Is there a gap in a qutrit chain with the moves 01 ↔ 02, 10 ↔ 20 and 11 ↔ 12 ↔ 22?

Each site of an infinite chain has the states |0⟩, |1⟩, |2⟩, and H = Σhᵢ, where hᵢ acts on 2 consecutive sites as P₁ + P₂ + P₃ + (1/2)P₄, with orthogonal projectors on
P₁: |01⟩ + 3|02⟩
P₂: 2|10⟩ − |20⟩
P₃: 2|11⟩ − 3|12⟩ + |22⟩
P₄: |21⟩
Bound Δ, the infimum of the positive spectrum over all finite defects and domain walls between zero-energy states.

All bounds are rounded outwards (lower ones down, upper ones up). The percentage width comes from the printed bounds, as does the percentage after “at least”, which is rounded down.

The moves conserve the count N(1) + N(2). Up to period 3, the repeating pattern on which no term acts is 0.

Upper bounds. H maps a finite defect in such patterns only to other shapes and positions of it, and any positive level among these is at least Δ. A search of hundreds of defects for low levels gave these examples:
- …000 1 000… and …000 2 000… form a closed class, which stays in place. On it 10H = [[9,−1], [−1,11]]. Here the lowest level is (10 − √2)/10 ≤ 0.8586.
- …000 11 000…, …000 21 000…, …000 12 000… and …000 22 000… form a closed class, which stays in place. On it 70H = [[83,21,−58,10], [21,154,0,−28], [−58,0,66,6], [10,−28,6,82]]. Here the lowest level is at most 0.1652, a root of 700x⁴ − 3850x³ + 6935x² − 4386x + 552.
- …000 111 000… belongs to a closed class of 8 shapes, which stays in place. Here the lowest level is at most 0.0966744.

On 3 sites, h₁+h₂ splits the strings on which it acts into connected classes:
001 002 (and 1 more with this spectrum): [[1,3], [3,9]]/10, eigenvalues 0, 1
010 020: [[9,−1], [−1,11]]/10, characteristic polynomial 50x² − 100x + 49, eigenvalues (10 − √2)/10, (10 + √2)/10
011 012 021 022: [[27,−30,21,10], [−30,52,0,6], [21,0,98,0], [10,6,0,68]]/70, characteristic polynomial (x − 1)(140x³ − 350x² + 213x − 5), eigenvalues 0.0244, 0.971, 1, 1.50
101 102 201 202: [[9,3,−4,0], [3,17,0,−4], [−4,0,3,3], [0,−4,3,11]]/10, eigenvalues 0, 1 (×2), 2
110 120 210 220: [[76,−58,0,10], [−58,59,0,−15], [0,0,91,−28], [10,−15,−28,19]]/70, characteristic polynomial 350x⁴ − 1225x³ + 1185x² − 220x + 8, eigenvalues 0.0483, 0.180, 1.42, 1.85
111 112 121 122 211 212 221 222: [[8,−6,−6,2,0,0,2,0], [−6,13,0,−9,0,0,0,2], [−6,0,16,0,0,0,−3,0], [2,−9,0,10,0,0,0,−3], [0,0,0,0,11,−6,0,2], [0,0,0,0,−6,16,0,−3], [2,0,−3,0,0,0,8,0], [0,2,0,−3,2,−3,0,2]]/14, eigenvalues 0.0191, 0.0517, 0.376, 1/2 (×2), …

Lower bounds. Let εₘ be the least nonzero level of m consecutive terms with open ends. Terms more than 1 apart commute, so their products are ≥ 0, and ‖h‖ ≤ 1. Squaring the block and adding its translates, as Knabe did, then gives Δ ≥ (mεₘ − 1)/(m − 1), which no length below makes positive. More flexibly, a semidefinite program makes Σᵢⱼhᵢhⱼ/(m − |i − j|) − γΣhᵢ/m + Y⊗1 − 1⊗Y ≥ 0 on the block, where Y acts on the excited states of m − 1 terms, within each class of strings that they connect. Over all translates Y cancels and only distant products are missing, so H² ≥ γH and Δ ≥ γ.
m | largest matrix | εₘ ≥ | in the class of | unknowns in Y | γ | seconds
2 | 8 | 0.0191 | 111 | 4 | fails (≈ −0.70) | 0.03
3 | 16 | 0.0244 | 0011 | 67 | 0.0798 | 0.1
4 | 32 | 0.0244 | 00011 | 344 | 0.0966743 | 0.2
5 | 64 | 0.0244 | 000011 | – | not run | 0.07
6 | 128 | 0.0244 | 0000011 | – | not run | 0.2
7 | 256 | 0.0244 | 00000011 | – | not run | 0.6

What mattered at m = 4. Each version of that inequality is limited by a worst block state (uncertified), whose products at distance 0, 1, … add up to about the best γ, in units of its energy. With Y = 0 it has ≈0, ≈0, 37, 63% of its energy on successive terms (averaged over degenerate states), whereas Y forces equal shares.
version | % of its energy in the leading parts of h | products by distance | γ
Y = 0 | P₄: 62, P₁: 37, P₃: 1 | 0.692, −0.887, ≈0, ≈0 | none
no products beyond distance 1 | P₃: 42, P₄: 31, P₂: 18, P₁: 9 | 0.846, −1.011 | none
full | P₃: 40, P₄: 40, P₂: 12, P₁: 8 | 0.8009, −0.8947, 0.1881, 0.0024 | 0.0966743

So 0.0966743 ≤ Δ ≤ 0.0966744, a width of under 0.001% of the upper bound. The level ε₇ ≤ 0.0245, with ≈0, ≈0, ≈0, ≈0, ≈0, 33, 67% of its energy on successive terms (averaged over its degenerate states), lies at least 74% below Δ: the ends put it inside the bulk gap.